Kerr modes with frequency doubling on a triangle

The a are boson annihilation operators, with no limit on the numbers n = a†a. Enclose the lowest eigenvalue E₀ of
  (a) H = 4a₁†a₁ + 4a₂†a₂ + 4a₃†a₃ + a₁†²a₁² + a₂†²a₂² + a₃†²a₃² − (6a₁ + 6a₂ + 6a₃ + 2a₂†²a₁ + 2a₃†²a₁ + 2a₃†²a₂ + h.c.)
  (b) H = 6a₁†a₁ + 6a₂†a₂ + 2a₃†a₃ + 3a₁†²a₁² + 3a₂†²a₂² + a₃†²a₃² − (3a₁ + 3a₂ + 12a₃ + 2a₂†²a₁ + 2a₃†²a₁ + 2a₃†²a₂ + h.c.)
  (c) H = 4a₁†a₁ + 4a₂†a₂ + 2a₃†a₃ + 3a₁†²a₁² + 3a₂†²a₂² + 2a₃†²a₃² − (12a₁ + 12a₂ + 12a₃ + 2a₂†²a₁ + 4a₃†²a₁ + 4a₃†²a₂ + h.c.)
  (d) H = a₁†a₁ + a₂†a₂ + a₃†a₃ + a₁†²a₁² + a₂†²a₂² + a₃†²a₃² − (12a₁ + 12a₂ + 12a₃ + a₂†²a₁ + a₃†²a₁ + a₃†²a₂ + h.c.)

Bounds are rounded outwards (lower ones down, upper ones up). Percentages come from the rounded numbers as printed.

(a) With |A|² = A†A, put each term that changes the n's into a square:
  (2/3)|3a₁ − a₂²|² = 6a₁†a₁ + (2/3)a₂†²a₂² − (2a₂†²a₁ + h.c.)
  (1/2)|4a₁ − a₃²|² = 8a₁†a₁ + (1/2)a₃†²a₃² − (2a₃†²a₁ + h.c.)
  (1/2)|4a₂ − a₃²|² = 8a₂†a₂ + (1/2)a₃†²a₃² − (2a₃†²a₂ + h.c.)
  (3/5)|−5 + 2a₁|² = 15 + (12/5)a₁†a₁ − (6a₁ + h.c.)
  2|−3 + a₂|² = 18 + 2a₂†a₂ − (6a₂ + h.c.)
  |−3 + 2a₃|² = 9 + 4a₃†a₃ − (6a₃ + h.c.)
Since a†²a² = n(n − 1), what is left is −42 and a function of each whole number n:
  n₁(n₁ − 1) − (62/5)n₁ ≥ −224/5, at n₁ = 7
  (1/3)n₂(n₂ − 1) − 6n₂ ≥ −30, at n₂ = 9
  nothing on site 3
The squares are nonnegative, so adding all this gives E₀ ≥ −584/5 = −116.8.

For an upper bound, take coherent states with α = (2.4, 2.8, 3), which replace each a and a† by its α. Then ⟨H⟩ = 4·5.76 + 4·7.84 + 4·9 + 33.1776 + 61.4656 + 81 − 12·2.4 − 12·2.8 − 12·3 − 4·18.816 − 4·21.6 − 4·25.2 = −94.8208.

Hence −116.8 ≤ E₀ ≤ −94.8208, a gap of 23% of the trial energy's depth below the vacuum (at 0).

(b) Take
  2|a₁ − a₂²|² = 2a₁†a₁ + 2a₂†²a₂² − (2a₂†²a₁ + h.c.)
  (1/3)|6a₁ − a₃²|² = 12a₁†a₁ + (1/3)a₃†²a₃² − (2a₃†²a₁ + h.c.)
  (1/2)|4a₂ − a₃²|² = 8a₂†a₂ + (1/2)a₃†²a₃² − (2a₃†²a₂ + h.c.)
  (1/2)|−3 + 2a₁|² = 9/2 + 2a₁†a₁ − (3a₁ + h.c.)
  (1/2)|−3 + 2a₂|² = 9/2 + 2a₂†a₂ − (3a₂ + h.c.)
  (1/2)|−8 + 3a₃|² = 32 + (9/2)a₃†a₃ − (12a₃ + h.c.)
What is left is −41 and
  3n₁(n₁ − 1) − 10n₁ ≥ −14, at n₁ = 2
  n₂(n₂ − 1) − 4n₂ ≥ −6, at n₂ = 2
  (1/6)n₃(n₃ − 1) − (5/2)n₃ ≥ −32/3, at n₃ = 8
So E₀ ≥ −215/3 ≥ −71.6667.

For an upper bound, take coherent states with α = (1.2, 1.4, 2.6). Then ⟨H⟩ = 6·1.44 + 6·1.96 + 2·6.76 + 3·2.0736 + 3·3.8416 + 45.6976 − 6·1.2 − 6·1.4 − 24·2.6 − 4·2.352 − 4·8.112 − 4·9.464 = −60.3488.

Hence −71.6667 ≤ E₀ ≤ −60.3488, a gap of 19% of the trial energy's depth below the vacuum (at 0).

(c) Take
  |2a₁ − a₂²|² = 4a₁†a₁ + a₂†²a₂² − (2a₂†²a₁ + h.c.)
  (2/3)|6a₁ − a₃²|² = 24a₁†a₁ + (2/3)a₃†²a₃² − (4a₃†²a₁ + h.c.)
  |4a₂ − a₃²|² = 16a₂†a₂ + a₃†²a₃² − (4a₃†²a₂ + h.c.)
  6|−2 + a₁|² = 24 + 6a₁†a₁ − (12a₁ + h.c.)
  6|−2 + a₂|² = 24 + 6a₂†a₂ − (12a₂ + h.c.)
  (6/5)|−5 + 2a₃|² = 30 + (24/5)a₃†a₃ − (12a₃ + h.c.)
What is left is −78 and
  3n₁(n₁ − 1) − 30n₁ ≥ −90, at n₁ = 5
  2n₂(n₂ − 1) − 18n₂ ≥ −50, at n₂ = 5
  (1/3)n₃(n₃ − 1) − (14/5)n₃ ≥ −22/3, at n₃ = 5
So E₀ ≥ −676/3 ≥ −225.3334.

For an upper bound, take coherent states with α = (2, 2, 3). Then ⟨H⟩ = 4·4 + 4·4 + 2·9 + 3·16 + 3·16 + 2·81 − 24·2 − 24·2 − 24·3 − 4·8 − 8·18 − 8·18 = −180.

Hence −225.3334 ≤ E₀ ≤ −180, a gap of 25% of the trial energy's depth below the vacuum (at 0).

(d) Take
  (1/3)|3a₁ − a₂²|² = 3a₁†a₁ + (1/3)a₂†²a₂² − (a₂†²a₁ + h.c.)
  (1/3)|3a₁ − a₃²|² = 3a₁†a₁ + (1/3)a₃†²a₃² − (a₃†²a₁ + h.c.)
  (1/3)|3a₂ − a₃²|² = 3a₂†a₂ + (1/3)a₃†²a₃² − (a₃†²a₂ + h.c.)
  (6/5)|−5 + 2a₁|² = 30 + (24/5)a₁†a₁ − (12a₁ + h.c.)
  (6/5)|−5 + 2a₂|² = 30 + (24/5)a₂†a₂ − (12a₂ + h.c.)
  (6/5)|−5 + 2a₃|² = 30 + (24/5)a₃†a₃ − (12a₃ + h.c.)
What is left is −90 and
  n₁(n₁ − 1) − (49/5)n₁ ≥ −29, at n₁ = 5
  (2/3)n₂(n₂ − 1) − (34/5)n₂ ≥ −104/5, at n₂ = 6
  (1/3)n₃(n₃ − 1) − (19/5)n₃ ≥ −64/5, at n₃ = 6
So E₀ ≥ −763/5 = −152.6.

For an upper bound, take coherent states with α = (2.2, 2.4, 2.6). Then ⟨H⟩ = 4.84 + 5.76 + 6.76 + 23.4256 + 33.1776 + 45.6976 − 24·2.2 − 24·2.4 − 24·2.6 − 2·12.672 − 2·14.872 − 2·16.224 = −140.6752.

Hence −152.6 ≤ E₀ ≤ −140.6752, a gap of 8.5% of the trial energy's depth below the vacuum (at 0).